6 + 2 + 1 unequal charges on the sphere S² with the logarithmic repulsion −ln r

9 classical particles lie on the unit sphere in ℝ³: 6 of kind A with charge q = 1, 2 of kind B with charge q = 2 and 1 of kind C with charge q = 4. A pair at chord distance r has the energy qq′ times −ln r. Enclose the lowest total energy E₀.

Bounds are rounded outwards (lower ones down, upper ones up). Unless stated otherwise, gaps come from the printed bounds, and shares of the gap are rounded so that they add up.

With t = x·y = 1 − r²/2, two unit charges have f(t) = −½ ln(2 − 2t). The zonal polynomials of S² are P₁ = t, P₂ = (3t² − 1)/2, P₃ = (5t³ − 3t)/2, P₄ = (35t⁴ − 30t² + 3)/8, … By the addition theorem, Σ_ij z_i z_j P_k(t_ij) ≥ 0 for any weights z.

First take z = q. Then any h = Σ c_k P_k ≤ f with c₁, c₂, … ≥ 0 gives E₀ ≥ [196c₀ − 30h(1)]/2, as Σq = 14 and Σq² = 30. That is the Delsarte–Yudin problem for M = 98/15 ≈ 6.533 equal particles. If their low multipoles vanished, a particle's partners would have Σ t^j = M⟨t^j⟩ − 1, with the uniform average ⟨t^j⟩, that is −1, 1.1778, −1, 0.3067, … The best h of degree m touches f at the nodes t of their Gauss or Radau rule, with weights w, and proves 15 Σ w f. The table uses the unrounded t and w.
m | t (w) | f(t) | lower bound
1 | −0.181 (5.53) | −0.4296 | −35.66
2 | −1 (1.17), 0.039 (4.36) | −0.6931, −0.3266 | −33.55
3 | −0.870 (1.52), 0.081 (4.01) | −0.6596, −0.3045 | −33.38

A single h touches f at the same t for all pairs, whatever their charges. Instead give pairs of the kinds a and b their own h_ab = c_ab + Σ G_k[a, b] P_k ≤ f. If the matrices G_k are positive semidefinite, each multipole term T_k = ½ Σ_ij q_i q_j G_k[a_i, a_j] P_k(t_ij) is nonnegative, and E is a constant plus Σ_pairs qq′(f − h_ab) + Σ T_k. A certificate of degree 3, checked in interval arithmetic, is
h_AA = −0.24683 + 0.6222 P₁ + 0.2304 P₂ + 0.0812 P₃
h_AB = −0.25676 + 0.5832 P₁ + 0.187 P₂ + 0.0476 P₃
h_AC = −0.29895 + 0.4881 P₁ + 0.0967 P₂ + 0.0028 P₃
h_BB = −0.27086 + 0.5467 P₁ + 0.1518 P₂ + 0.028 P₃
h_BC = −0.31255 + 0.4575 P₁ + 0.0785 P₂ + 0.0016 P₃
The lone C has no pair of its own, and G_k[C, C] = 0.383, 0.0406, 0.0002. The G_k pass an exact positivity test, with determinants 3.4×10⁻⁹, 3.0×10⁻¹¹, 6.7×10⁻¹⁰. The constant is qq′c_ab for each pair, less ½q² Σ_k G_k[a, a] for each particle:
E₀ ≥ 15 × (−0.24683) + 24 × (−0.25676) + 24 × (−0.29895) + 4 × (−0.27086) + 16 × (−0.31255) − 3 × 0.9338 − 4 × 0.7265 − 8 × 0.4238 = −32.22153.

Semidefinite programs give the best certificates. The middle columns are the dual optimum's nearest shell with at least 0.05 partners, as t (partners), and are uncertified.
degree | A around A | A around B | A around C | B around B | B around C | lower bound | seconds
1 | 0.018 (5) | −0.064 (6) | −0.277 (6) | −0.153 (1) | −0.383 (2) | −35.20 | 0.09
2 | 0.335 (4.2) | 0.203 (4.28) | −0.154 (4.76) | 0.05 (1) | −0.341 (2) | −32.815 | 0.1
3 | 0.497 (2.89) | 0.291 (3.82) | −0.095 (4.84) | 0.07 (0.82) | −0.287 (1.67) | −32.218 | 0.2
4 | 0.543 (2.44) | 0.29 (4.02) | −0.001 (3.92) | 0.044 (0.62) | −0.274 (1.73) | −32.0887 | 0.2
7 | 0.523 (2.82) | 0.33 (3.15) | −0.015 (3.69) | 0.093 (0.8) | −0.243 (1.85) | −32.0743 | 0.4
14 | 0.523 (2.82) | 0.33 (3.15) | −0.015 (3.69) | 0.093 (0.8) | −0.243 (1.85) | −32.0743 | 0.9

The best of 800 numerical descents (point group C1) has its nearest pairs in these ranges (up to four in a row).
pairs | t (partners) | energy of all such pairs
A around A | 0.63 to 0.5 (2), 0.17 (0.33), −0.28 (0.33), −0.36 to −0.41 (0.67) | −4.5170
A around B | 0.44 (0.5), 0.37 (1.5), 0.3 to 0.29 (1), 0.19 (0.5) | −7.5293
A around C | 0.04 to −0.02 (4), −0.16 (1), −0.75 (1) | −9.6466
B around B | 0.09 (1) | −1.1937
B around C | −0.29 (1), −0.91 (1) | −9.1428
So −32.0743 ≤ E₀ ≤ −32.0294. Relative to the correlation energy (the 16.00 saved over random positions), the gap is 8.4% with a single h of degree 3, and with matrices 20% at degree 1, 4.9% at 2, 1.2% at 3, 0.37% at 4, 0.28% at 7 and 0.28% at 14.

From unrounded values, the last gap comes from f − h on AB pairs (26%), f − h on AA pairs (19%), T₅ (15%), T₄ (13%) and other terms, each no larger (27% in all). In the degree-14 certificate, the top eigenvectors of G₁, G₂, …, times the charges, weight a C 3.09, 1.54, −0.12, −1.29 times as much as an A, against the charge ratio 4.